Is there a gap in a qutrit chain with the moves 00 ↔ 10 ↔ 20 and 01 ↔ 12?

Each site of an infinite chain has the states |0⟩, |1⟩, |2⟩, and H = Σhᵢ, where hᵢ acts on 2 consecutive sites as P₁ + P₂ + P₃, with orthogonal projectors on
P₁: |00⟩ − |10⟩ + 2|20⟩
P₂: |01⟩ − |12⟩
P₃: the span of |02⟩, |11⟩, |21⟩
Bound Δ, the infimum of the positive spectrum over all finite defects and domain walls between zero-energy states.

All bounds are rounded outwards (lower ones down, upper ones up). The percentage width comes from the printed bounds, as does the percentage after “at least”, which is rounded down.

Up to period 3, the repeating pattern on which no term acts is 2.

Upper bounds. H maps a finite defect in such patterns only to other shapes and positions of it, and any positive level among these is at least Δ (z is the Bloch phase per step, tried at ±1). A search of hundreds of defects for low levels gave this example:
- …222 000201 222… reaches more than 1000 shapes. Keeping 3, 10, 40, 200, 1000 of them, always adding the narrowest neighbour (widths up to 6, 6, 6, 6, 8), and minimizing ⟨H²⟩/⟨H⟩, which ignores zero modes, gives Δ ≤ 3.27, 0.745, 0.513, 0.427, 0.366, the last at z = −1.

On 3 sites, h₁+h₂ splits the strings on which it acts into connected classes:
the 9 strings connected to 000: characteristic polynomial x(x − 1)²(2592x⁶ − 15552x⁵ + 34776x⁴ − 35424x³ + 16194x² − 3012x + 157), eigenvalues 0, 0.0829, 0.299, 0.499, 1 (×2), …
001 012 101 112 122 201 212: [[4,−3,−1,0,0,2,0], [−3,6,0,0,−3,0,0], [−1,0,4,−3,0,−2,0], [0,0,−3,9,0,0,0], [0,−3,0,0,3,0,0], [2,0,−2,0,0,7,−3], [0,0,0,0,0,−3,9]]/6, characteristic polynomial (x − 1)(2x² − 4x + 1)(48x⁴ − 192x³ + 228x² − 72x + 1), eigenvalues 0.0146, (2 − √2)/2, 0.472, 1, …
002 102 202: [[7,−1,2], [−1,7,−2], [2,−2,10]]/6, eigenvalues 1 (×2), 2
011 121: [[3,−1], [−1,3]]/2, eigenvalues 1, 2
021 (and 2 more with this spectrum): 2
022 (and 1 more with this spectrum): 1

Lower bounds. Let εₘ be the least nonzero level of m consecutive terms with open ends. Terms more than 1 apart commute, so their products are ≥ 0, and ‖h‖ ≤ 1. Squaring the block and adding its translates, as Knabe did, then gives Δ ≥ (mεₘ − 1)/(m − 1), which no length below makes positive. More flexibly, a semidefinite program makes Σᵢⱼhᵢhⱼ/(m − |i − j|) − γΣhᵢ/m + Y⊗1 − 1⊗Y ≥ 0 on the block, where Y acts on the excited states of m − 1 terms, within each class of strings that they connect. Over all translates Y cancels and only distant products are missing, so H² ≥ γH and Δ ≥ γ.
m | largest matrix | εₘ ≥ | in the class of | unknowns in Y | γ | seconds
2 | 9 | 0.0145 | 001 | 5 | fails (≈ −0.62) | 0.02
3 | 27 | 0.0318 | 0001 | 78 | 0.0919 | 0.06
4 | 81 | 0.0467 | 00001 | 726 | 0.247 | 0.3
5 | 243 | 0.0550 | 000001 | 6378 | 0.301 | 47

What mattered at m = 4. Each version of that inequality is limited by a worst block state (uncertified), whose products at distance 0, 1, … add up to about the best γ, in units of its energy. With Y = 0 it has 22, 45, 27, 6% of its energy on successive terms, whereas Y forces equal shares.
version | % of its energy in the leading parts of h | products by distance | γ
Y = 0 | P₂: 55, P₁: 29, P₃: 16 | 1.000, −1.369, 0.162, 0.005 | none
no products beyond distance 1 | P₁: 59, P₃: 21, P₂: 20 | 1.000, −1.007 | none
full | P₁: 58, P₃: 25, P₂: 17 | 1.000, −0.929, 0.139, 0.038 | 0.247

So 0.301 ≤ Δ ≤ 0.366, a width of 18% of the upper bound. The level ε₅ ≤ 0.0551, with 19, 38, 26, 14, 3% of its energy on successive terms, lies at least 81% below Δ: the ends put it inside the bulk gap.